Weighted clusters for the spin-1/2 Heisenberg model on the J₁–J₂ kagome lattice, J = (1, 1)

Spins 1/2 sit on the infinite J₁–J₂ kagome lattice. Its 2D cell has three sites (A1 to A3), and A2(1,−1) is A2 shifted by (1,−1) cells. Each cell's twelve bonds form two symmetry classes:
class 1, J₁ = 1: A1–A2, A1–A2(1,−1), A1–A3, A1–A3(0,−1), A2–A3, A2–A3(−1,0) (first neighbours, making a connected net)
class 2, J₂ = 1: A1–A2(1,0), A1–A2(0,−1), A1–A3(−1,0), A1–A3(1,−1), A2–A3(0,−1), A2–A3(−1,1) (second neighbours, making separate nets)
H = Σ J Sᵢ·Sⱼ counts each bond once, with ħ = 1. Bound the ground-state energy per site, e.

Bounds are rounded outwards (lower ones down, upper ones up), and a tiny safety margin can shift even round values. Unless stated otherwise, gaps and percentages come from the printed numbers.

Let c₁, c₂ be the means of ⟨S·S⟩ over each class. Then e = 2c₁ + 2c₂. Adding angular momenta shows 3c₂ ≥ −3/4 on a triangle (A1, A2(1,0), A3(1,−1)) and 2c₁ + c₂ ≥ −3/4 on a triangle (A1, A3, A2(1,0)). Multiplying by 1/3 and 1 and summing gives e ≥ −1.0000.

Any state bounds e from above. These repeat a unit along the given cell vectors, perhaps with commuting or disjoint gates on top, so that interval arithmetic can evaluate them on the infinite lattice.
optimized unit | repeated by | e ≤
three unentangled spins | (1,0) (0,1) | −0.5 + 10⁻⁶
three spins with 12 commuting gates exp(−iθSᶻSᶻ), one a bond, in local axes | (1,0) (0,1) | −0.6273
one 15-site cluster | (2,−3) (1,1) | −0.6007
one 15-site cluster joined by three 4-site and one 3-site gate | (2,−3) (1,1) | −0.6344

For Anderson's cluster bound, spread one cell's total couplings, 6 for c₁ and 6 for c₂, over the matching terms in a cluster, to make an operator W. Averaged over its symmetry copies, ⟨W⟩ = 3e in the ground state, so e ≥ λ/3 for its lowest eigenvalue λ. The weights can be tuned, and other terms added with weights that cancel over equivalent places, since neither changes that average. These are six of 50 clusters tried with tuned weights, each the best trade-off of bound and simplicity in its size range, except V, picked as a weaker contrast:
I, a triangle with two of its 13 neighbours: A1, A3, A2(1,0), A2(0,1), A1(−1,1)
II, a triangle with five of its 13 neighbours: A1, A3, A2(1,0), A3(1,−1), A1(1,0), A2(1,−1), A2, A1(0,1)
III, A1 with its eight neighbours and two further sites: A1, A2, A3, A3(0,−1), A2(1,−1), A1(1,0), A1(−1,0), A2(1,0), A2(0,−1), A3(−1,0), A3(1,−1)
IV, a class-1 triangle with ten of its twelve neighbours: A1, A2, A3, A1(0,1), A3(0,−1), A2(1,0), A2(1,−1), A1(1,0), A3(1,−1), A3(−1,0), A1(−1,1), A2(0,1), A2(0,−1)
V, A1 with its eight neighbours and four further sites: A1, A2, A3, A3(0,−1), A2(1,−1), A2(1,0), A2(0,−1), A3(−1,0), A3(1,−1), A1(0,1), A1(0,−1), A1(1,−1), A1(−1,1)
VI, a square with eight of its 16 neighbours and four further sites: A1, A2, A1(−1,0), A2(0,−1), A3(−1,0), A3(0,−1), A3, A3(−1,−1), A1(0,−1), A2(−1,0), A1(−1,1), A2(1,−1), A1(1,−1), A2(−1,1), A1(−2,1), A2(1,−2)

The table has certified lower bounds on e, with the number of free weights in brackets. The gap is from a row's best bound to the best trial state's energy, relative to that energy's magnitude, 0.6344.
cluster | sites | bonds by class | equal weights | tuned weights | added pair terms | added four-site terms | gap | seconds
I | 5 | 2+4 | −1.2501 | −1.0001 (2) | none free | none free | 58% | <0.1
II | 8 | 10+7 | −0.9914 | −0.8480 (8) | −0.8417 (11) | −0.8271 (61) | 30% | 0.2
III | 11 | 14+12 | −0.8529 | −0.7726 (6) | −0.7640 (9) | −0.7511 (56) | 18% | 7
IV | 13 | 17+14 | −0.8730 | −0.7583 (15) | −0.7376 (33) | not run | 16% | 6
V | 13 | 18+12 | −0.9351 | −0.7710 (7) | −0.7561 (14) | not run | 19% | 3
VI | 16 | 22+18 | −0.8762 | −0.7525 (10) | −0.7294 (23) | not run | 15% | 36
On VI, tuned weights close 51% of the gap from −0.8762 and added pair terms 9.6%.

Number the sites of IV from 1 to 13. Each row's terms share its weight evenly.
for | terms | equal weight | mean in a ground state of that W | tuned weight
c₁ | 1–2, 2–3 | 12/17 | −0.134 | 1.45
c₁ | 1–3 | 6/17 | −0.248 | 1.17
c₁ | 1–5, 3–4 | 12/17 | 0.025 | 1.14
c₁ | 1–7, 3–6 | 12/17 | −0.172 | 1.36
c₁ | 2–10, 2–11 | 12/17 | −0.245 | 0.27
c₁ | 4–6, 5–7 | 12/17 | −0.284 | 0.23
c₁ | 4–12, 5–13 | 12/17 | −0.352 | 0.25
c₁ | 6–8, 7–9 | 12/17 | −0.288 | 0.17
c₁ | 8–9 | 6/17 | −0.161 | −0.05
c₁ | 10–11 | 6/17 | 0.003 | 0.01
c₂ | 1–6, 3–7 | 6/7 | −0.237 | 1.42
c₂ | 1–9, 3–8 | 6/7 | −0.206 | 1.1
c₂ | 1–10, 3–11 | 6/7 | −0.024 | 1.21
c₂ | 1–13, 3–12 | 6/7 | −0.064 | 1.17
c₂ | 2–4, 2–5 | 6/7 | −0.362 | 0.29
c₂ | 6–9, 7–8 | 6/7 | −0.232 | 0.36
c₂ | 10–13, 11–12 | 6/7 | −0.568 | 0.45
Equal weights let c₂ be −0.568 on 10–13 but −0.024 on the equivalent 1–10. Tuning gives these two terms the weights 0.23 and 0.61, and both means become −0.197 in a mixture of the tuned W's lowest states. For total Sᶻ = 1/2, 3/2, 5/2, 7/2, 9/2, W's lowest levels are −2.2749, −2.2744, −2.2565, −2.2082, −2.1473, and no other sector goes below the least of them. With these rounded weights, interval Cholesky factorization proves W ≥ −2.2749, so e ≥ −0.7583.

That optimum still tells apart operators that the lattice makes equivalent. Added terms equalize the sets (a), (b) and (c) in turn, each the best of up to four tried, using twelve of the 18 further free weights.
set | added terms | mean just before its turn | weight
(a) | S·S on 1–12, 3–13 | −0.048 | 0.487
(a) | S·S on 2–8, 2–9 | −0.107 | 0.165
(a) | S·S on 4–7, 5–6 | −0.118 | 0.089
(a) | S·S on 4–9, 5–8 | −0.203 | −0.148
(a) | S·S on 4–10, 5–11 | −0.169 | −0.36
(a) | S·S on 6–11, 7–10 | −0.114 | −0.034
(a) | S·S on 10–12, 11–13 | −0.167 | −0.199
(b) | S·S on 1–4, 3–5 | 0.207 | −0.04
(b) | S·S on 1–11, 3–10 | 0.202 | −0.949
(b) | S·S on 2–6, 2–7 | 0.223 | 0.522
(b) | S·S on 4–8, 5–9 | 0.219 | 0.25
(b) | S·S on 6–12, 7–13 | 0.221 | 0.217
(c) | S·S on 4–13, 5–12 | −0.165 | 0.034
(c) | S·S on 8–10, 9–11 | −0.205 | −0.145
(c) | S·S on 8–13, 9–12 | −0.114 | 0.111
The 17 earlier weights are now 1.408, 1.252, 1.254, 1.474, 0.077, 0.253, 0.202, 0.174, −0.022, −0.072, 1.51, 1.183, 1.104, 1.36, 0.159, 0.294, 0.39. With this rounding, W ≥ −2.2226, so e ≥ −0.7409, a gain of 0.0174. With unrounded weights, the three steps bring 72%, 15% and 13% of the gain. The table's −0.7376 comes from a separate certificate, with all 33 free weights tuned to seven decimals.

The best lower bound is the table's entry for VI with added pair terms, whose certificate isn't printed. So −0.7294 ≤ e ≤ −0.6344, which is 0.1344 to 0.2294 below the unentangled state's −0.5. Diagonalizing 18 sites with periods (2,−2) (1,2) gives an uncertified −0.7163.
uncertified mean | optimum of cluster VI | best trial state | difference × coefficient in e
c₁ | −0.1692 | −0.1618 | 0.0148
c₂ | −0.1955 | −0.1554 | 0.0802
The last column adds up to 0.0950, which is cluster VI's gap.

Retuning cluster IV, without added terms, at other values of J₂ gives these bounds, beside its uncertified means:
J₂ | e ≥ | c₁ | c₂
0.25 | −0.5035 | −0.22 | −0.12
0.5 | −0.5746 | −0.21 | −0.16
0.75 | −0.6624 | −0.19 | −0.19
1.25 | −0.8588 | −0.17 | −0.20
1.5 | −0.9626 | −0.17 | −0.21
2 | −1.1778 | −0.15 | −0.22
Used as a trial state at another J₂, the original ground state has energy e + (2c₂)(J₂ − 1), which can't be below that row's bound. Since e ≤ −0.6344, J₂ = 2 gives c₂ ≥ (−1.1778 + 0.6344)/2 ≥ −0.272 and J₂ = 0.25 gives c₂ ≤ (−0.5035 + 0.6344)/(−1.5) ≤ −0.087.